Energy bounds for the spin-½ Ising–XX chain with period-doubling bonds

An infinite chain has spins Sₙ of length ½ (ħ = 1). A bond of type A adds SᶻₙSᶻₙ₊₁ to H, and one of type B adds 0.5 (SˣₙSˣₙ₊₁ + SʸₙSʸₙ₊₁). The letters are those of the infinite word that A → AB, B → AA generates. Bound the ground-state energy per site, e.

Bounds are rounded outwards (lower ones down, upper ones up). Gaps come from the printed bounds.

The word begins ABAAABABABAAABAAABAAABAB. The letter counts transform by [[1, 2], [1, 0]], with leading eigenvalue 2, so A and B have frequencies 2/3 and 1/3. Counting longer words in the substituted ones gives theirs likewise. Share each term equally among the windows of three spins that hold it. H is the sum of the windows' operators, so e is at least the mean of their lowest levels.

bonds | frequency | operator | lowest level
AA | 1/3 | 0.5 Sᶻ₁Sᶻ₂ + 0.5 Sᶻ₂Sᶻ₃ | −0.25
AB | 1/3 | 0.5 Sᶻ₁Sᶻ₂ + 0.25 (Sˣ₂Sˣ₃ + Sʸ₂Sʸ₃) | −√2/8 ≈ −0.1768
BA | 1/3 | 0.25 (Sˣ₁Sˣ₂ + Sʸ₁Sʸ₂) + 0.5 Sᶻ₂Sᶻ₃ | −√2/8 ≈ −0.1768

So e ≥ −0.2012.

On four spins equal shares give −0.2019. Shares may depend on the word, if they still add up along the chain. These optimized and rounded ones do better:

bonds | frequency | operator | lowest level
AAA | 1/6 | Sᶻ₂Sᶻ₃ | −0.25
AAB | 1/6 | Sᶻ₂Sᶻ₃ + 0.25 (Sˣ₃Sˣ₄ + Sʸ₃Sʸ₄) | −√5/8 ≈ −0.2795
ABA | 1/3 | 0 | 0
BAA | 1/6 | 0.25 (Sˣ₁Sˣ₂ + Sʸ₁Sʸ₂) + Sᶻ₂Sᶻ₃ | −√5/8 ≈ −0.2795
BAB | 1/6 | 0.25 (Sˣ₁Sˣ₂ + Sʸ₁Sʸ₂) + Sᶻ₂Sᶻ₃ + 0.25 (Sˣ₃Sˣ₄ + Sʸ₃Sʸ₄) | −√2/4 ≈ −0.3536

So e ≥ −0.1938.

On five spins equal shares give −0.1955. These optimized and rounded ones do better:

bonds | frequency | operator | lowest level
AAAB | 1/6 | 0.25 Sᶻ₂Sᶻ₃ + 0.5 Sᶻ₃Sᶻ₄ + 0.1 (Sˣ₄Sˣ₅ + Sʸ₄Sʸ₅) | −(5 + 2√29)/80 ≈ −0.1971
AABA | 1/6 | 0.25 Sᶻ₁Sᶻ₂ + 0.35 Sᶻ₂Sᶻ₃ + 0.15 (Sˣ₃Sˣ₄ + Sʸ₃Sʸ₄) + 0.15 Sᶻ₄Sᶻ₅ | −(5 + 2√34)/80 ≈ −0.2083
ABAA | 1/6 | 0.15 Sᶻ₁Sᶻ₂ + 0.15 (Sˣ₂Sˣ₃ + Sʸ₂Sʸ₃) + 0.35 Sᶻ₃Sᶻ₄ + 0.25 Sᶻ₄Sᶻ₅ | −(5 + 2√34)/80 ≈ −0.2083
ABAB | 1/6 | 0.15 Sᶻ₁Sᶻ₂ + 0.15 (Sˣ₂Sˣ₃ + Sʸ₂Sʸ₃) + 0.35 Sᶻ₃Sᶻ₄ + 0.1 (Sˣ₄Sˣ₅ + Sʸ₄Sʸ₅) | −0.1668
BAAA | 1/6 | 0.1 (Sˣ₁Sˣ₂ + Sʸ₁Sʸ₂) + 0.5 Sᶻ₂Sᶻ₃ + 0.25 Sᶻ₃Sᶻ₄ | −(5 + 2√29)/80 ≈ −0.1971
BABA | 1/6 | 0.1 (Sˣ₁Sˣ₂ + Sʸ₁Sʸ₂) + 0.35 Sᶻ₂Sᶻ₃ + 0.15 (Sˣ₃Sˣ₄ + Sʸ₃Sʸ₄) + 0.15 Sᶻ₄Sᶻ₅ | −0.1668

So e ≥ −0.1908.

From above, cut the chain into blocks in symmetrized ground states, so that cut bonds average to zero. For example, open blocks have ground energies −0.250 for A, −0.250 for B, −0.750 for AAA, −0.604 for AAB, −0.559 for ABA and −0.559 for BAB. Optimized cuts give e ≤ −0.12499 for blocks of up to 2 spins, −0.171 for 4, −0.175 for 6, −0.1793 for 8, −0.1793 for 10, −0.1820 for 12 and −0.1823 for 14. With up to six, the main blocks are AAABA (37% of the spins), ABAAA (37%) and AAA (17%). After 10 substitutions A and B become blocks of 1024 and 1024 spins that tile the chain with the frequencies of A and B. On them, matrix-product states of bond dimension 16 have energies of at most −191.699 and −191.699, so the mean energy over the mean length gives e ≤ −0.1872.

In the optimized lower bounds below, each window may pass to the next any operator on their common spins, which can beat the shares printed above. A gap is the distance to −0.1872, as a fraction of |e| ≈ 0.1872.

spins | words | equal shares | gap | optimized | gap | time
3 | 3 | −0.2012 | 7.5% | −0.2012 | 7.5% | 0.1 s
4 | 5 | −0.2019 | 7.9% | −0.1938 | 3.5% | 0.3 s
5 | 6 | −0.1955 | 4.4% | −0.1904 | 1.7% | 0.4 s
6 | 8 | −0.1950 | 4.2% | −0.1889 | 0.91% | 1 s
7 | 10 | −0.1930 | 3.1% | −0.1883 | 0.59% | 10 s

Hence −0.1883 ≤ e ≤ −0.1872. The lower bound comes from the optimized windows of seven spins in this table, by a separate certificate that is not printed.